Band bottom of a body-centred tetragonal array of quantum dots with space group I4̄2d

A particle in the infinite continuum has H = −∇²/(4π²) + V. The cell is spanned by perpendicular vectors of lengths 1, 1 and 0.8, with the extra translation (1/2, 1/2, 1/2). With centres in fractional coordinates, V = −3 in cubes of side 0.24 (parallel to the axes) centred at (1/8, 1/4, 1/8), (1/4, 5/8, 3/8), (1/4, 7/8, 7/8) and (3/8, 1/4, 5/8); and V = 0 elsewhere. Bound its least energy E₀.

Bounds are rounded outwards (lower ones down, upper ones up), and each term in a sum's upper bound is rounded up. Percentage widths come from the printed numbers.

The cubes fill f = 8×0.24³/0.8 ≈ 0.13824 of the cell. So ⟨V⟩ ≈ −0.41472, its variance is σ² ≈ 1.072, and −3 ≤ E₀ ≤ −0.414. Wave vectors are listed in the reciprocal basis, so exp(2πi G·r) is periodic for integers G = (h, j, l) with h + j + l even, and |G|² = h² + j² + 1.5625l². The ground state is periodic, and every wave but the constant has kinetic energy t = |G|² ≥ 2. Temple's bound fails, since 2 − 3 doesn't exceed ⟨V⟩. Capping all those t at 2 lowers H to 2 + V minus 2 times the projector on the constant. So E is a lower bound if 2 + V − E is positive, with harmonic mean at least 2. At E = −1.539 that mean is 1/(0.13824/0.539 + 0.86176/3.539) ≈ 2.0001.

The Fourier coefficients are V(G) = V f F S, where F is the product of sin x/x at x = π × side × each Cartesian component of G, and S is the mean of exp(−2πi G·r) over the centres. Let w sum |V(G)|² over a set of equivalent G, so that by Parseval the w total σ². Among the first shells, it vanishes for (1, 1, 0), (0, 0, 2) and (2, 2, 0). Off the constant, H ≥ t − 3, so by the Schur complement any E below −1 with Σ w/(t − 3 − E) ≤ ⟨V⟩ − E is a lower bound. Try E = −1.001, with F and w calculated from unrounded values:

G | count | t | F | S | w | w/(t − 1.999) ≤
(1, 0, 1) | 8 | 2.5625 | 0.779 | 0.25 − 0.25i | 0.10446 | 0.1854
(2, 0, 0) | 4 | 4 | 0.662 | −0.5 | 0.07534 | 0.0377
(2, 1, 1) | 16 | 6.5625 | 0.516 | −0.604 + 0.104i | 0.2745 | 0.0602
(1, 1, 2) | 8 | 8.25 | 0.416 | 0.707i | 0.1190 | 0.0191
(3, 1, 0) | 8 | 10 | 0.309 | −0.707 | 0.06580 | 0.0083

The remaining 0.433, or 40% of σ², has t ≥ 10.25 and adds at most 0.0525. The total, 0.3632, is under ⟨V⟩ − E ≥ 0.5862, so E₀ ≥ −1.001, which beats −1.539.

Now keep all waves below t = Λ, and write [g] for a function's matrix in them. Schur's bound subtracts ([V²] − [V]²)/(Λ − 3 − E) from [V]. Capping the kinetic energy at Λ replaces [V] by [1/(Λ + V − E)]⁻¹ − Λ + E, since a positive g is at least [1/g]⁻¹. Either way, E is a lower bound if t plus that matrix has no eigenvalue below E.

waves | Λ | Ritz (upper) | Schur | capped | width/(⟨V⟩ − E₀) | time
1 | 2 | −0.41 | −1.79 | −1.54 | 638% | 6 ms
17 | 6.25 | −0.47 | −0.78 | −0.73 | 147% | 6 ms
47 | 10 | −0.554 | −0.665 | −0.645 | 51% | 14 ms
167 | 22.25 | −0.585 | −0.611 | −0.609 | 14% | 0.1 s
369 | 38.6 | −0.588 | −0.600 | −0.600 | 6.8% | 0.7 s
995 | 72 | −0.5917 | −0.5955 | −0.5955 | 2.1% | 13 s

So −0.5955 ≤ E₀ ≤ −0.5917. The table's percentages take ⟨V⟩ − E₀ as 0.17698. From 167 waves on, the width falls about as Λ^−1.6. The Ritz state has kinetic energy 0.22, and 27% of its weight in the cubes, which fill 14%.

Second-order perturbation theory has Σw/t ≈ 0.0408 + 0.0188 + 0.0418 + 0.0144 + 0.0066, plus at most 0.0423. Its energy, in [−0.580, −0.537], is provably too high.

At other strengths:

V scaled by | ⟨V⟩ | capped, one wave | E₀ from 369 waves
−1 | 0.415 | 0.171 | [0.3066, 0.3117]
0.25 | −0.104 | −0.149 | [−0.1131, −0.1125]
1 | −0.415 | −1.539 | [−0.600, −0.588]
4 | −1.659 | −10.322 | [−5.80, −5.57]